Stacking of close-packed layers, with V₂, V₃ and V₄

An infinite stack of close-packed layers has each layer in position A, B or C, unlike the one below. Let δₖ be 1 if layers i − k and i have the same position, and 0 otherwise. The energy is the sum over i of w = V₂δ₂ + V₃δ₃ + V₄δ₄. Bound the least energy per layer, E₀, over all sequences, for (V₂, V₃, V₄) = (3, 3, 1), (−5, −2, 2) and (−6, −5, 1).

Call a layer h if its two neighbours have the same position, and c otherwise. Then δ₂ = 1 after h, δ₃ = 1 after cc and δ₄ = 1 after chc, hch or hhh. A sequence is a walk v → v′ on 4 states, the last two symbols, and w(x) is the cost of appending x. For any function u, u(v′) − u(v) telescopes, so E₀ ≥ min [w + u(v′) − u(v)] over all steps. Any cycle's mean cost is an upper bound, and the best u reaches the minimum mean cycle.

For (3, 3, 1), no step is cheaper than appending c to hh, so E₀ ≥ 0. Howard's policy iteration chooses one step p from each state, at first the cheapest. It keeps the best cycle, reroutes the states that miss it, and solves u(v) = w − (cycle mean) + u(v′) along p. The next round takes the steps of least w + u(v′). The table gives each round's p, after rerouting, and its u.

v | w(c) | w(h) | p₁ | u₁ | p₂ | u₂ | p₃ | u₃
cc | 3 | 3 | c | 0 | h | 2/3 | h | 0
ch | 1 | 3 | c | −2 | h | 0 | h | −3/4
hc | 3 | 4 | c | 0 | h | 5/3 | c | 3/4
hh | 0 | 4 | c | −3 | c | −2/3 | c | −3/2

Gaps are relative to the full range of the energy per layer, from the minimum to the maximum mean cycle, 7/4.
Round 1: repeating (c) = 3C gives E₀ ≤ 3. The worst step, cc → ch, gives E₀ ≥ 3 − 2 = 1, a gap of 114%.
Round 2: repeating (hch) = 9R gives E₀ ≤ 7/3. The worst step, hc → cc, gives E₀ ≥ 3 + 2/3 − 5/3 = 2, a gap of 19%.
Round 3: repeating (hhcc) = 12R gives E₀ ≤ 9/4. Take u = u₃. Then no excess Δ = w + u(v′) − u(v) − 9/4 is negative:

v | u | Δ(c) | Δ(h)
cc | 0 | 3/4 | 0
ch | −3/4 | 1/4 | 0
hc | 3/4 | 0 | 1/4
hh | −3/2 | 0 | 7/4

Δ vanishes along hh → hc → cc → ch → hh, which repeats (cchh), the polytype 12R with layers ABCACABCBCAB, so E₀ = (2V₂ + V₃)/4 = 9/4. No other cycle ties. A cheapest fault, …(cchh) chh (cchh)…, pays 1/4 on hc → ch. Now vary V₃ alone. As E₀ is concave, certificates at the crossings and limits (not shown) prove the whole table.

a ground state | E₀ | range
(c) = 3C | V₃ | V₃ ≤ 2
(cchh) = 12R | (6 + V₃)/4 | 2 ≤ V₃ ≤ 10/3
(chh) = 9R | 7/3 | V₃ ≥ 10/3

For (−5, −2, 2), no step is cheaper than appending h to cc, so E₀ ≥ −5.

v | w(c) | w(h) | p₁ | u₁ | p₂ | u₂
cc | −2 | −5 | h | −4 | h | −4
ch | 2 | −5 | h | −2 | h | −2
hc | −2 | −3 | h | −2 | c | −3
hh | 0 | −3 | h | 0 | h | 0

Gaps are relative to the full range, 5/2.
Round 1: repeating (h) = 2H gives E₀ ≤ −3. The worst step, hc → cc, gives E₀ ≥ −2 − 4 + 2 = −4, a gap of 40%.
Round 2: repeating (h) = 2H gives E₀ ≤ −3. Take u = u₂. Then no excess Δ = w + u(v′) − u(v) + 3 is negative:

v | u | Δ(c) | Δ(h)
cc | −4 | 1 | 0
ch | −2 | 4 | 0
hc | −3 | 0 | 1
hh | 0 | 0 | 0

Δ vanishes along hh → hh, which repeats (h), the polytype 2H with layers AB, so E₀ = V₂ + V₄ = −3. Other cycles, such as (cchh) = 12R, have no excess either. In all, 5 steps on 4 states lie on such cycles. The largest eigenvalue of their adjacency matrix is the root 1.3803 of x⁴ − x³ − 1, whose logarithm, 0.322, is the residual entropy per layer. Now vary V₃ alone.

a ground state | E₀ | range
(c) = 3C | V₃ | V₃ ≤ −10/3
(cchh) = 12R | (V₃ − 10)/4 | −10/3 ≤ V₃ ≤ −2
(h) = 2H | −3 | V₃ ≥ −2

For (−6, −5, 1), no step is cheaper than appending h to cc, so E₀ ≥ −6.

v | w(c) | w(h) | p₁ | u₁
cc | −5 | −6 | h | −2
ch | 1 | −6 | h | −1
hc | −5 | −5 | c | −2
hh | 0 | −5 | h | 0

Round 1: repeating (h) = 2H gives E₀ ≤ −5. Take u = u₁. Then no excess Δ = w + u(v′) − u(v) + 5 is negative:

v | u | Δ(c) | Δ(h)
cc | −2 | 0 | 0
ch | −1 | 5 | 0
hc | −2 | 0 | 1
hh | 0 | 3 | 0

Δ vanishes along cc → cc, which repeats (c), the polytype 3C with layers ABC, so E₀ = V₃ = −5. The only other such cycle, (h) = 2H, shares no state with it, so there is no residual entropy. Now vary V₃ alone.

a ground state | E₀ | range
(c) = 3C | V₃ | V₃ ≤ −5
(h) = 2H | −5 | V₃ ≥ −5